Order of two Bloch levels at M in a tetragonal lattice with space group P4/mbm

A particle in the infinite continuum has H = −∇² + V, with

V = 0.05 C₁ + 0.05 C₂
C₁ = cos z
C₂ = sin 2x sin y cos 2z − sin x sin 2y cos 2z

The coordinates are the phases bᵢ·r of the cell's reciprocal basis, so ∇² = ∂x² + ∂y² + 0.25∂z², with energies in units of ħ²b₁²/2m. Reciprocal vectors G = (h, j, l) have integer entries, and |G|² = h² + j² + 0.25l².

At Bloch vector k = (1/2, 1/2, 0), sector A is odd under (x, y, z) → (−y + π, −x + π, z), (−y + π, −x + π, −z) and (y + π, x + π, z). Sector B is odd under (−y + π, −x + π, z), (x, y, −z) and (y + π, x + π, z). Bound their lowest levels, E_A and E_B, and Δ = E_B − E_A.

Bounds are rounded outwards (lower ones down, upper ones up), and each term in a sum's upper bound is rounded up. Percentages and bounds on Δ come from the printed numbers.

Term by term V ≥ −(0.05×1 + 0.05×2) = −0.15, and subdividing the cell proves V ≥ v = −0.127.

Sector A has symmetrized waves of kinetic energy 0.5, 0.75, 1.5, …, of which five are needed.

function | kinetic energy t | mean square
f₁ = cos(x/2 + y/2) | 0.5 | 1/2
f₂ = cos(x/2 + y/2) cos z | 0.75 | 1/4
f₃ = cos(3x/2 + y/2) cos 2z − cos(x/2 + 3y/2) cos 2z | 3.5 | 1/2
f₄ = cos(5x/2 − y/2) cos 2z − cos(x/2 − 5y/2) cos 2z | 7.5 | 1/2
f₅ = cos(5x/2 + 3y/2) cos 2z − cos(3x/2 + 5y/2) cos 2z | 9.5 | 1/2

C₁f₁ = f₂
C₂f₁ = −(1/4) f₃ + (1/4) f₄ − (1/4) f₅
Vf₁ = 0.05 f₂ − 0.0125 f₃ + 0.0125 f₄ − 0.0125 f₅

So f₁ has energy θ = 0.5, and squared couplings (after normalization) w₂ = 0.05²/2 = 0.00125, w₃ = 0.0125² = 1/6400, w₄ = 0.0125² = 1/6400 and w₅ = 0.0125² = 1/6400. Orthogonal to f₁, H ≥ t + v ≥ 0.75 − 0.127 = 0.623. By the Schur complement, any E below 0.623 with Σ w/(t + v − E) ≤ θ − E is a lower bound. At E = 0.4904 the sum is 0.00125/0.1326 + (1/6400)/2.8826 + (1/6400)/6.8826 + (1/6400)/8.8826 ≤ 0.00943 + 0.00006 + 0.00003 + 0.00002 = 0.00954, and θ − E = 0.0096, so E_A ≥ 0.4904. Temple's inequality, with variance Σw = 11/6400 and the second level at least 0.623, gives 0.5 − (11/6400)/0.123 ≥ 0.4860. V averages 0 in f₂, so f₁ + u f₂ has energy (0.5 + 0.05 u + 0.375 u²)/(1 + 0.5 u²), and u = −0.2 gives E_A ≤ 0.4951.

Sector B starts at t = 0.75, 1.5, 2.75, …, of which eight are needed.

function | t | mean square
g₁ = cos(x/2 + y/2) sin z | 0.75 | 1/4
g₂ = cos(x/2 + y/2) sin 2z | 1.5 | 1/4
g₃ = cos(3x/2 + y/2) sin z − cos(x/2 + 3y/2) sin z | 2.75 | 1/2
g₄ = cos(3x/2 + y/2) sin 3z − cos(x/2 + 3y/2) sin 3z | 4.75 | 1/2
g₅ = cos(5x/2 − y/2) sin z − cos(x/2 − 5y/2) sin z | 6.75 | 1/2
g₆ = cos(5x/2 + 3y/2) sin z − cos(3x/2 + 5y/2) sin z | 8.75 | 1/2
g₇ = cos(5x/2 − y/2) sin 3z − cos(x/2 − 5y/2) sin 3z | 8.75 | 1/2
g₈ = cos(5x/2 + 3y/2) sin 3z − cos(3x/2 + 5y/2) sin 3z | 10.75 | 1/2

C₁g₁ = (1/2) g₂
C₂g₁ = (1/8) g₃ − (1/8) g₄ − (1/8) g₅ + (1/8) g₆ + (1/8) g₇ − (1/8) g₈
Vg₁ = 0.025 g₂ + 0.00625 g₃ − 0.00625 g₄ − 0.00625 g₅ + 0.00625 g₆ + 0.00625 g₇ − 0.00625 g₈

Here θ = 0.75, and w₂ = 0.025² = 0.000625, w₃ = 0.00625²×2 = 1/12800, w₄ = 0.00625²×2 = 1/12800, w₅ = 0.00625²×2 = 1/12800, w₆ = 0.00625²×2 = 1/12800, w₇ = 0.00625²×2 = 1/12800 and w₈ = 0.00625²×2 = 1/12800. E must stay below 1.5 − 0.127 = 1.373. At E = 0.7488 the sum is 0.000625/0.6242 + (1/12800)/1.8742 + (1/12800)/3.8742 + (1/12800)/5.8742 + (1/6400)/7.8742 + (1/12800)/9.8742 ≤ 0.00101 + 0.00005 + 0.00003 + 0.00002 + 0.00002 + 0.00001 = 0.00114, and θ − E = 0.0012, so E_B ≥ 0.7488. Temple's inequality, with variance Σw = 7/6400, gives 0.75 − (7/6400)/0.623 ≥ 0.7482. V averages 0 in g₂, so g₁ + u g₂ has energy (0.75 + 0.05 u + 1.5 u²)/(1 + u²), and u = −0.033 gives E_B ≤ 0.7492.

So far 0.2537 ≤ Δ ≤ 0.2588, which already puts A lower. Now let P project on a sector's n functions of least kinetic energy, listed above or not. Ritz's upper bound ignores the rest. Schur's lower bound keeps the couplings to them, but lowers V to −0.127 among them. Aronszajn's lowers W = V + 0.127 ≥ 0 to WP(PWP)⁻¹PW, and also bounds the second level, which Temple's inequality needs.

sector | n | Ritz (upper) | Schur | Aronszajn | Temple | (upper − best lower)/splitting | time
A | 1 | 0.5000 | 0.4904 | 0.4910 | 0.4878 | 3.5% | 4 ms
A | 3 | 0.495085 | 0.494989 | 0.494989 | 0.493273 | 0.038% | 4 ms
A | 8 | 0.495084 | 0.494989 | 0.494989 | 0.493277 | 0.037% | 4 ms
A | 20 | 0.495033 | 0.494991 | 0.494991 | 0.493825 | 0.017% | 6 ms
A | 45 | 0.49499253 | 0.49499252 | 0.49499252 | 0.49499245 | 3.9×10⁻⁶% | 12 ms
B | 1 | 0.7500 | 0.7488 | 0.7489 | 0.7482 | 0.43% | 4 ms
B | 5 | 0.749129 | 0.749067 | 0.749067 | 0.748608 | 0.024% | 5 ms
B | 11 | 0.749109 | 0.749067 | 0.749067 | 0.748692 | 0.017% | 5 ms
B | 27 | 0.7490763 | 0.7490683 | 0.7490683 | 0.7489720 | 0.0031% | 7 ms
B | 62 | 0.74906843 | 0.74906842 | 0.74906842 | 0.74906841 | 3.9×10⁻⁶% | 16 ms

Hence 0.25407589 ≤ Δ ≤ 0.25407591, and A is lower.

First-order perturbation theory gives Δ = 0.25. Second order gives 0.5 − 0.00125/0.25 − (1/6400)/3 − (1/6400)/7 − (1/6400)/9 ≈ 0.49490823 for A, which is provably too low, by about 0.033% of |Δ|. For B it gives 0.75 − 0.000625/0.75 − (1/12800)/2 − (1/12800)/4 − (1/12800)/6 − (1/6400)/8 − (1/12800)/10 ≈ 0.74906771, which is provably too low, by about 0.00028% of |Δ|.

Against E_B ≈ 0.749068422 (from a more precise calculation), at n = 11 the Ritz value, 0.749108764, is 0.000040342 too high and the Schur bound, 0.749067728, is 0.000000694 too low. The omitted part of the state has mean kinetic energy 8.2 and mean potential −0.0008 (uncertified), where the bound assumes −0.127. Giving every omitted function the least of their kinetic energies, 5.5, makes the Schur bound 0.749041209, which multiplies its error by 39. Using the floor −0.15 instead makes the Schur bound 0.749067599, which multiplies its error by 1.2.